The scattering parameter of the finite-range potential 1 + r² in four dimensions, ℓ = 0, bounded by its Born series

In the continuum in four dimensions, H = −∇² + g v(r) (ħ = 1, mass ½), with v(r) = 1 + r² for r < 1 and v = 0 beyond. At zero energy and ℓ = 0 the radial function R approaches 1 − a/r². How tightly do N Born terms confine a at g = 20 and g = −2.9, and what changes with ℓ = 1?

Bounds are rounded outwards (lower ones down, upper ones up), as is the limit on the eigenvalues x, but coefficients in formulas go to the nearest. Percentages, except shares of μ, come from the printed numbers.

Expand R = Σ(−g)ⁿfₙ from the free solution f₀ = 1. Later orders are bounded and solve −fₙ₊₁″ − 3fₙ₊₁′/r = v fₙ with fₙ₊₁′(1) = −2fₙ₊₁(1). Then a = m₀g − m₁g² + m₂g³ − …, with mₙ = fₙ₊₁(1).

v f₀ = 1 + r²
f₁ = 3/8 − r²/8 − r⁴/24
m₀ = 5/24 ≈ 0.2083333
v f₁ = 3/8 + r²/4 − r⁴/6 − r⁶/24
f₂ = 125/1152 − 3r²/64 − r⁴/96 + r⁶/288 + r⁸/1920
m₁ = 53/960 ≈ 0.05520833
v f₂ = 125/1152 + 71r²/1152 − 11r⁴/192 − r⁶/144 + 23r⁸/5760 + r¹⁰/1920
f₃ = 191/6400 − 125r²/9216 − 71r⁴/27648 + 11r⁶/9216 + r⁸/11520 − 23r¹⁰/691200 − r¹²/322560
m₂ = 14473/967680 ≈ 0.01495639
m₃ = 9439/2322432, m₄ ≈ 0.001104958, m₅ ≈ 0.0003004286, m₆ ≈ 0.00008168500

These are moments of a positive measure μ on the eigenvalues x of the Birman–Schwinger kernel K = √v (−∇²)⁻¹ √v, and a = ∫ g dμ/(1 + gx). Here Tr K = 3/8 = 0.375 and Tr K² = 11/144 ≈ 0.076389, which exceeds each x², so 0 < x < 1/3.6. For g > −3.6, Jensen's inequality for dμ shows that (5g/24)/(1 + 53g/200) is below a for repulsion and above it for attraction. For x dμ it gives a ≤ 5g/24 − (53g²/960)/(1 + 14473g/53424). For (1 − 3.6x)dμ, whose mean is (m₁ − 3.6m₂)/(m₀ − 3.6m₁) = 367/2576, it gives a ≥ (3703g/188220)/(1 + 367g/2576) + (23673g/125480)/(1 + 5g/18). With m₀m₂ − m₁² = 7891/116121600, m₀m₃ − m₁m₂ = 58543/2786918400 and m₁m₃ − m₂² ≈ 6.8818×10⁻⁷, the two-point Gauss rule sharpens the first formula to (5g/24 + 0.00919235g²)/(1 + 58543g/189384 + 0.0101270g²). Decimals are shown rounded, while these formulas, the Born sums and the bounds use unrounded ones. The tables use such rules for N moments, fixing nodes at the ends of the range as needed (Radau, Lobatto), and gaps are relative to a as found by direct integration.

At g = 20 the series diverges, its radius being below m₀/m₁ ≈ 3.774:
N | Born sum | lower | upper | gap
1 | 4.167 | 0.635 | 4.17 | 505%
2 | −17.92 | 0.661 | 0.799 | 20%
3 | 101.7 | 0.677 | 0.726 | 7.0%
4 | −548.5 | 0.6982 | 0.718 | 2.8%
5 | 2987 | 0.69847 | 0.69967 | 0.17%
6 | −16240 | 0.699369 | 0.69962 | 0.036%
7 | 88320 | 0.699372 | 0.6993847 | 0.0018%
Direct integration (uncertified) gives 0.6993830, so the upper bound has 94% of the slack at N = 4. The hard sphere's a ≤ 1 beats the upper bound up to N = 1.

At g = −2.9 the sector has no bound state, since 2.9 < 3.6:
N | Born sum | lower | upper | gap
1 | −0.6042 | −3.11 | −0.60 | 90%
2 | −1.068 | −3.00 | −2.60 | 14%
3 | −1.433 | −2.92 | −2.770 | 5.4%
4 | −1.721 | −2.839 | −2.79189 | 1.7%
5 | −1.947 | −2.7937 | −2.792235 | 0.052%
6 | −2.126 | −2.792310 | −2.79225073 | 0.0021%
Direct integration (uncertified) gives −2.79225088, so the four-term sum misses by 38% and the Gauss rule by 0.013%.

With ℓ = 1, R approaches r − a/r³, R/r = Σ(−g)ⁿfₙ, f₀ = 1 and −fₙ₊₁″ − 5fₙ₊₁′/r = v fₙ with fₙ₊₁′(1) = −4fₙ₊₁(1):
v f₀ = 1 + r²
f₁ = 3/16 − r²/12 − r⁴/32
m₀ = 7/96 ≈ 0.07291667
v f₁ = 3/16 + 5r²/48 − 11r⁴/96 − r⁶/32
f₂ = 223/9216 − r²/64 − 5r⁴/1536 + 11r⁶/5760 + r⁸/3072
m₁ = 29/3840 ≈ 0.007552083
v f₂ = 223/9216 + 79r²/9216 − 29r⁴/1536 − 31r⁶/23040 + 103r⁸/46080 + r¹⁰/3072
f₃ = 10301/3686400 − 223r²/110592 − 79r⁴/294912 + 29r⁶/92160 + 31r⁸/2211840 − 103r¹⁰/6451200 − r¹²/589824
m₂ = 50849/61931520 ≈ 0.0008210520
m₃ = 134039/1486356480
Now Tr K = 3/16 = 0.1875 and Tr K² = 61/4608 ≈ 0.013238, so 0 < x < 1/8.6. For g > −8.6, 0.0169524g/(1 + 0.0616202g) + 0.0559643g/(1 + 5g/43) ≤ a ≤ 7g/96 − (29g²/3840)/(1 + 50849g/467712). At g = 20 that is 0.4884 ≤ a ≤ 0.5068, around the integrated 0.49714, a gap of 3.7% instead of 7.0%. The Gauss rule (7g/96 + 0.00209345g²)/(1 + 0.132282g + 0.00244045g²) gives a ≥ 0.49671. Numerically, the largest x is 1/9.075 instead of 1/3.678, and its share of μ 92% instead of 97%.